Local energies of the spin-(½, 1) Heisenberg two-leg ladder

Each cell n ∈ ℤ has spins aₙ and bₙ of lengths ½ and 1 (ħ = 1), and

H = Σₙ [aₙ·aₙ₊₁ + bₙ·bₙ₊₁ + 1.5 aₙ·bₙ].

Bound the ground-state energy per cell, e, by Barta's inequality with Jastrow functions.

Bounds are rounded outwards (lower ones down, upper ones and ⟨H⟩ up), but a fraction's decimal after ≈ is rounded to the nearest. Gaps come from the printed bounds.

Turning a₁, b₂, a₃, b₄, … by π about z leaves no positive off-diagonal element. The ground state is then nonnegative, so for any ψ > 0, e is an average of the local energy Hψ/ψ per cell over configurations, and at least its minimum. For spins of length s and z component m, put ψ = φ Π √binomial(2s, s + m). A step from m to m ± 1 then contributes s ∓ m in place of a square root. A pattern lists the sites in the order a₁, b₁, a₂, … and repeats. In patterns, +, 0 and − are m = 1, 0 and −1.

For φ = 1 the local energy is 2 on ↑+, −1.5 on ↑0, −1 on ↑−, −0.75 on ↑+↑0, −3.5 on ↑+↑−, −3.25 on ↑0↓+ and −6 on ↑−↓+, and a search of all patterns finds nothing lower than −6.

For φ = Πₙ u^((bᶻₙ)²), lowering aᶻₙ and raising aᶻₙ₊₁ multiplies φ by 1; lowering bᶻₙ and raising bᶻₙ₊₁, by u^(−2bᶻₙ + 2bᶻₙ₊₁ + 2); lowering aᶻₙ and raising bᶻₙ, by u^(2bᶻₙ + 1) (with the values before the move).

pattern | local energy | at u = 3/2
↑+ | 2 | 2.0000
↑0 | 0.25 − 0.75u − u² | −3.1250
↑− | 0.5 − 1.5u⁻¹ | −0.5000
↑+↑0 | −0.375 − 0.375u | −0.9375
↑0↓+ | −2.125 − 0.75u⁻¹ − 0.375u | −3.1875
↑0↓0 | −0.75 − 0.75u − u² | −4.1250
↑−↓+ | −2.5 − 2u⁻² − 1.5u⁻¹ | −4.3889

Each piece of the local energy depends on at most three consecutive spins, so a configuration is a path through overlapping words, and the lowest is a cycle. The table shows a few, including the lowest from a search of them all, the pattern ↑−↓+, so e ≥ −79/18 ≈ −4.3889.

For φ = Πₙ u^((bᶻₙ)²) v^(2 bᶻₙaᶻₙ₊₁), lowering aᶻₙ and raising aᶻₙ₊₁ multiplies φ by v^(−2bᶻₙ₋₁ + 2bᶻₙ); lowering bᶻₙ and raising bᶻₙ₊₁, by u^(−2bᶻₙ + 2bᶻₙ₊₁ + 2) v^(−2aᶻₙ₊₁ + 2aᶻₙ₊₂); lowering aᶻₙ and raising bᶻₙ, by u^(2bᶻₙ + 1) v^(−2bᶻₙ₋₁ + 2aᶻₙ₊₁).

pattern | local energy | at u = 4/3, v = 5/4
↑+ | 2 | 2.0000
↑0 | 0.25 − 0.75uv − u² | −2.7778
↑− | 0.5 − 1.5u⁻¹v³ | −1.6973
↑+↑0 | −0.375 − 0.375uv⁻¹ | −0.7750
↑+↓− | −0.5 − 2u⁻²v² − 0.5v⁴ | −3.4785
↑0↓0 | −0.75 − 0.75uv⁻¹ − 0.5(u²v⁻² + u²v²) | −3.5078
↑−↓+ | −2 − 2u⁻²v⁻² − 1.5u⁻¹v⁻³ − 0.5v⁻⁴ | −3.5008
↑+↓0↑− | −0.75 − (2/3)u⁻²v² − 0.5(u⁻¹v + v²) − (1/6)v⁴ − 0.25uv | −3.4095

With words of four spins, the search finds no cycle below the pattern ↑0↓0, so e ≥ −3157/900 ≈ −3.5078.

For φ = Πₙ u^(2 aᶻₙbᶻₙ) v^(2 aᶻₙaᶻₙ₊₁) w^(2 bᶻₙaᶻₙ₊₁) t^(bᶻₙbᶻₙ₊₁), lowering aᶻₙ and raising aᶻₙ₊₁ multiplies φ by u^(−2bᶻₙ + 2bᶻₙ₊₁) v^(−2aᶻₙ₋₁ + 2aᶻₙ₊₂) w^(−2bᶻₙ₋₁ + 2bᶻₙ); lowering bᶻₙ and raising bᶻₙ₊₁, by u^(−2aᶻₙ + 2aᶻₙ₊₁) w^(−2aᶻₙ₊₁ + 2aᶻₙ₊₂) t^(−bᶻₙ₋₁ + bᶻₙ − bᶻₙ₊₁ + bᶻₙ₊₂ − 1); lowering aᶻₙ and raising bᶻₙ, by u^(−2bᶻₙ − 1) v^(−2aᶻₙ₋₁ − 2aᶻₙ₊₁) w^(−2bᶻₙ₋₁ + 2aᶻₙ₊₁) t^(bᶻₙ₋₁ + bᶻₙ₊₁).

pattern | local energy | at u = 3/4, v = 17/20, w = 23/24, t = 9/13
↑+ | 2 | 2.0000
↑0 | 0.25 − 0.75u⁻¹v⁻²w − t⁻¹ | −2.5209
↑− | 0.5 − 1.5uv⁻²w³t⁻² | −2.3593
↑+↑0 | 0.625 − 0.375u⁻¹v⁻²w⁻¹t² − t | −0.4134
↑0↓0 | −0.25 − 0.5(u⁻²w²t⁻¹ + v² + u²w⁻²t⁻¹) − 0.75u⁻¹v²w⁻¹ | −2.9867
↑−↓+ | −2 − 1.5uv²w⁻³t² − 2u²w⁻²t³ − 0.5u⁴v²w⁻⁴ | −2.9846
↑+↓0↓0 | 1/6 − 0.5(u⁻² + u⁻²w²) − 0.25(u⁻¹w⁻¹t⁻¹ + u⁻¹w³t⁻¹) − (1/6)(w⁻²t⁻¹ + w²t⁻¹) | −2.9480
↑+↑+↓−↓− | 0.75 − 0.25u⁻⁴v⁻² − u⁻²t⁻¹ | −2.9115

With words of seven spins, the search finds no cycle below the pattern ↑0↓0, so e ≥ −2.9867.

A matrix-product state of bond dimension 32 gives e ≤ −2.706. Each row below optimizes one factor for every product of z components of its type and of even degree. Distances count places in the order above. The factors printed above were simplified, so a row of the same type can do better. A gap is the distance to −2.706 as a fraction of |e| ≈ 2.706.

products | factors | e ≥ | gap | some lowest patterns | ⟨H⟩ in ψ | time
one site | 1 | −4.305 | 59% | ↑0↓0, ↑−↓+ | −1.765 | 0.01 s
pairs, distance ≤ 1 | 3 | −3.483 | 29% | ↑+↓−, ↑0↓0, ↑−↓+ | −1.670 | 0.01 s
pairs, distance ≤ 2 | 5 | −2.969 | 9.7% | ↑0↓0, ↑−↓+, ↑+↓0↓0 | −2.533 | 0.02 s
pairs, distance ≤ 3 | 7 | −2.943 | 8.8% | ↑0↓0, ↑−↓+, ↑+↑+↓−↓− | −2.541 | 0.06 s
pairs, distance ≤ 4 | 9 | −2.939 | 8.6% | ↑0↓0, ↑−↓+, ↑+↑+↓−↓− | −2.519 | 0.3 s
degree ≤ 4, distance ≤ 2 | 9 | −2.931 | 8.3% | ↑+↓−, ↑0↑−, ↑0↓0 | −2.485 | 0.04 s
degree ≤ 4, distance ≤ 3 | 19 | −2.867 | 5.9% | ↑0↓0, ↑−↓+, ↑+↑−↓−↓+ | −2.565 | 0.2 s

So local energies and that state give −2.867 ≤ e ≤ −2.706. The lower bound comes from the optimized factors of the row “degree ≤ 4, distance ≤ 3”, by a separate certificate that is not printed. For comparison, locally translation-invariant density matrices on nine spins give e ≥ −2.781 (2 s), a gap of 0.075, which is 2.1 times narrower than the 0.161 of local energies. Altogether, with those density matrices, −2.781 ≤ e ≤ −2.706.